A parabolic quantum dot with Rashba coupling in a magnetic field

An electron in the continuum plane has H = ½π² + 18r² + ½(σ_xπ_y − σ_yπ_x) − 0.1σ_z, with π = p + 1.75(−y, x) for a field B = 3.5, Pauli matrices σ and ħ = m = e = 1. Enclose E, the lowest level with J = L_z + σ_z/2 = 1/2.

Bounds, including intermediate ones, are rounded outwards (lower ones down, upper ones up). Relative gaps and percentages come from the printed numbers.

The Fock–Darwin frequencies are Ω = √(36 + 3.0625) = 6.25 and Ω ± B/2 = 8 and 4.5. With n₊ and n₋ circular quanta, L_z = n₊ − n₋ and the energy is 6.25 + 8n₊ + 4.5n₋ − 0.1σ_z. The coupling raises n₊ while turning ↑ to ↓, with the squared element (0.5·8)²(n₊ + 1)/6.25 = 2.56(n₊ + 1), and raises n₋ while turning ↓ to ↑, with 0.81(n₋ + 1). The sector is a chain with energies aᵢ and bonds bᵢ from i to i + 1:
i | n₊, n₋, spin | aᵢ | bᵢ²
0 | 0, 0, ↑ | 6.15 | 2.56
1 | 1, 0, ↓ | 14.35 | 0.81
2 | 1, 1, ↑ | 18.65 | 5.12
3 | 2, 1, ↓ | 26.85 | 1.62
4 | 2, 2, ↑ | 31.15 | 7.68
5 | 3, 2, ↓ | 39.35 | 2.43

Read as a gauge field, the coupling costs 0.25, and the diamagnetic inequality gives H ≥ 6 − 0.25 − 0.1 = 5.65. Completing a square on each mode instead leaves 6.25 − 0.1 − 0.32 for ↑ and 6.25 + 0.1 − 0.18 for ↓, so H ≥ 5.83.

Cutting the chain gives upper bounds. For lower bounds, Cauchy–Schwarz trades each bond b of the tail for shifts −w and −b²/w of its two sites. If the tail then stays above ε, there are at most as many levels below ε as negative pivots dᵢ = aᵢ − ε − bᵢ²/dᵢ₊₁.

Keep 3 sites, with w alternating between 0.25 and 0.065 from b₂ on. Site 3 becomes 26.85 − 0.065 − 5.12/0.25 ≥ 6.305000, and site 4 becomes 31.15 − 0.25 − 1.62/0.065 ≥ 5.976923. Every two sites these rise by 2.3 and 0.038. At ε = 5.846640:
  d₂ = 12.80336 − 0.25 ≈ 12.55336
  d₁ = 8.50336 − 0.81/12.55336 ≈ 8.4388354
  d₀ = 0.30336 − 2.56/8.4388354 ≈ 0.00000061
With no negative pivots, E ≥ 5.846640. The plain cut at ε = 5.846685 has
  d₂ = 12.803315
  d₁ = 8.503315 − 0.81/12.803315 ≈ 8.44005013
  d₀ = 0.303315 − 2.56/8.44005013 ≈ −0.00000073
With one negative pivot, E ≤ 5.846685.

Keep 4 sites, with w alternating between 0.065 and 0.23 from b₃ on. Site 4 becomes 31.15 − 0.23 − 1.62/0.065 ≥ 5.99692307, and site 5 becomes 39.35 − 0.065 − 7.68/0.23 ≥ 5.89369565. Every two sites these rise by 0.038 and 1.4. At ε = 5.84664156:
  d₃ = 21.00335844 − 0.065 ≈ 20.93836
  d₂ = 12.80335844 − 5.12/20.93836 ≈ 12.5588312
  d₁ = 8.50335844 − 0.81/12.5588312 ≈ 8.438861992
  d₀ = 0.30335844 − 2.56/8.438861992 ≈ 0.0000000011
With no negative pivots, E ≥ 5.84664156. The plain cut at ε = 5.84664170 has
  d₃ = 21.0033583
  d₂ = 12.8033583 − 5.12/21.0033583 ≈ 12.55958776
  d₁ = 8.5033583 − 0.81/12.55958776 ≈ 8.438865737
  d₀ = 0.3033583 − 2.56/8.438865737 ≈ −0.0000000043
With one negative pivot, E ≤ 5.84664170.

In exact arithmetic, with gaps relative to the oscillator energy 6.25:
sites | first w | lower | upper | relative gap | seconds
1 | 0.31 | 5.83 | 6.16 | 0.053 | 0.04
2 | 0.065 | 5.8466 | 5.8489 | 3.7e-4 | 0.04
3 | 0.25 | 5.846640 | 5.846685 | 7.2e-6 | 0.04
4 | 0.065 | 5.84664156 | 5.84664170 | 2.2e-8 | 0.04

The eigenstate's weights on sites 0 to 3 are about 0.9651, 0.0347, 1.8e-4 and 2.1e-6 (uncertified). They give ⟨σ_z⟩ ≈ 0.931. Second-order perturbation theory from site 0 gives 6.15 − 2.56/8.2 ≈ 5.83780, which is below the best lower bound by 0.14% of 6.25.

The lowest level at six values of J:
J | without the coupling | lower | upper
3/2 | 14.15 | 13.56306 | 13.56307
1/2 | 6.15 | 5.84664 | 5.84665
−1/2 | 6.35 | 6.16099 | 6.16100
−3/2 | 10.85 | 10.48691 | 10.48692
−5/2 | 15.35 | 14.82469 | 14.82470
−7/2 | 19.85 | 19.17218 | 19.17219
Of these, J = 1/2 is the lowest. Any other J has n₊ ≥ 2 or n₋ ≥ 4, so its quanta carry at least 16. Completing squares with a share 0.15 of that energy absorbs the coupling, and leaves at least 6.25 + 0.85·16 + min(−0.1 − 0.32/0.15, 0.1 − 0.18/0.15) ≥ 17.616, so J = 1/2 is the ground state.